Sharing out the kinetic energy in Li₂H₃⁸⁺ as a piece of the body-centred cubic lattice

Nuclei 1–5, of charges 1, 3, 1, 1, 3, are fixed at (0,1,1), (1,0,0), (2,1,1), (2,3,1) and (3,2,2), in units of 0.6/√3. An electron in ℝ³, at distances r₁, …, r₅ from them, has H = −½Δ − 1/r₁ − 3/r₂ − 1/r₃ − 1/r₄ − 3/r₅ in atomic units. How well do fragments of fewer than 5 nuclei bound its ground energy E from below?

Bounds are rounded outwards (lower ones down, upper ones up). Gaps, and the percentages of them closed, come from the printed bounds.

The point group C₂ makes the sites within {1,4} and {2,5} equivalent. The distances are
site | to 1 | to 2 | to 3 | to 4 | to 5
1 | 0 | 0.6 | 0.693 | 0.980 | 1.15
2 | 0.6 | 0 | 0.6 | 1.15 | 1.2
3 | 0.693 | 0.6 | 0 | 0.693 | 0.6

If H is an average of Hamiltonians with charges on fewer sites, E is at least the average of their ground energies, since H's ground state is a trial state for each of these fragments. If each fragment's weight is shared among its images under C₂, it's enough to match the total charges 2 on {1,4}, 6 on {2,5} and 1 on {3}. Single atoms do best with charge 9 each and the weights 2/9, 2/3 and 1/9, which gives E ≥ −40.5. For more sites, a search with linear programs picks weights, and charges in steps of 0.5. Beyond pairs it skips some sets of sites, favouring the most spread out. Pairs are certified in spheroidal coordinates, larger fragments by Birman–Schwinger.

With nearest-neighbour pairs:
−½Δ − 3/r₁ − 6/r₂ (sites 0.6 apart) ≥ −23.16, weight 2/3
−½Δ − 6/r₂ − 3/r₃ (sites 0.6 apart) ≥ −23.16, weight 1/3
The charges add up: (2/3)(3) = 2 on {1,4}; (2/3)(6) + (1/3)(6) = 6 on {2,5}; (1/3)(3) = 1 on {3}. So E ≥ −(2/3)(23.16) − (1/3)(23.16) ≥ −23.16.

With all pairs:
−½Δ − 4.5/r₁ − 4.5/r₃ (sites 0.693 apart) ≥ −18.11, weight 2/9
−½Δ − 4.5/r₁ − 4.5/r₅ (sites 1.15 apart) ≥ −14.49, weight 2/9
−½Δ − 4.5/r₂ − 4.5/r₅ (sites 1.2 apart) ≥ −14.25, weight 5/9
The charges add up: (2/9)(4.5) + (2/9)(4.5) = 2 on {1,4}; (2/9)(4.5) + (5/9)(9) = 6 on {2,5}; (2/9)(4.5) = 1 on {3}. So E ≥ −(2/9)(18.11) − (2/9)(14.49) − (5/9)(14.25) ≥ −15.17.

With triples:
−½Δ − 2.5/r₁ − 2.5/r₂ − 3.5/r₅ (sites 0.6, 1.15, 1.2 apart) ≥ −11.31, weight 4/41
−½Δ − 3/r₁ − 3/r₂ − 4/r₅ ≥ −14.23, weight 18/41
−½Δ − 3/r₁ − 2.5/r₃ − 3/r₅ (sites 0.693, 1.15, 0.6 apart) ≥ −12.87, weight 6/41
−½Δ − 3/r₂ − 2/r₃ − 3/r₅ (sites 0.6, 1.2, 0.6 apart) ≥ −11.78, weight 13/41
The charges add up: (4/41)(2.5) + (18/41)(3) + (6/41)(3) = 2 on {1,4}; (4/41)(6) + (18/41)(7) + (6/41)(3) + (13/41)(6) = 6 on {2,5}; (6/41)(2.5) + (13/41)(2) = 1 on {3}. So E ≥ −(4/41)(11.31) − (18/41)(14.23) − (6/41)(12.87) − (13/41)(11.78) ≥ −12.97.

With quadruples:
−½Δ − 1.5/r₁ − 2.5/r₂ − 1.5/r₃ − 3/r₅ (sites 0.6, 0.693, 1.15, 0.6, 1.2, 0.6 apart) ≥ −11.78, weight 1/3
−½Δ − 1.5/r₁ − 3/r₂ − 1.5/r₃ − 3.5/r₅ ≥ −13.70, weight 1/3
−½Δ − 1.5/r₁ − 3/r₂ − 1.5/r₄ − 3/r₅ (sites 0.6, 0.980, 1.15, 1.15, 1.2, 0.6 apart) ≥ −11.70, weight 1/3
The charges add up: (1/3)(1.5) + (1/3)(1.5) + (1/3)(3) = 2 on {1,4}; (1/3)(5.5) + (1/3)(6.5) + (1/3)(6) = 6 on {2,5}; (1/3)(1.5) + (1/3)(1.5) = 1 on {3}. So E ≥ −(1/3)(11.78) − (1/3)(13.70) − (1/3)(11.70) ≥ −12.40.

All 5 nuclei together, with 11 Sturmian shells each, give −12.248 ≤ E ≤ −12.209 in 2.1 s. Gaps are measured from −12.209.
fragments | site sets tried | lower | gap/(−E) | previous gap closed | added time
atoms | 3 | −40.5 | 232% | – | –
nearest-neighbour pairs | 2 | −23.16 | 90% | 61% | 0.2 s
all pairs | 6 | −15.17 | 24% | 73% | 0.3 s
triples | 5 | −12.97 | 6.2% | 74% | 11 s
quadruples | 3 | −12.40 | 1.6% | 75% | 23 s

By weight, the chosen pairs are 1.08 apart, against 0.827 over all 10 pairs. Searching again without one pair and its equivalents takes −15.17 to −21.45 for {2,5}, −15.48 for {1,3} and −15.25 for {1,5}. The pair bound lets each fragment choose its own state, with these uncertified moments:
state | ⟨−½Δ⟩ | ⟨1/r⟩ at 1,4 | ⟨1/r⟩ at 2,5 | ⟨1/r⟩ at 3
{1,3}, charges 4.5, 4.5 | 9.46 | 3.06 | – | 3.06
{1,5}, charges 4.5, 4.5 | 8.99 | 2.61 | 2.61 | –
{2,5}, charges 4.5, 4.5 | 9.07 | – | 2.59 | –
all 5 | 4.4 | 1.45 | 1.92 | 2.17
On average they pay 9.14 of kinetic energy for 24.3 of attraction, where the real state pays 4.4 for 16.6.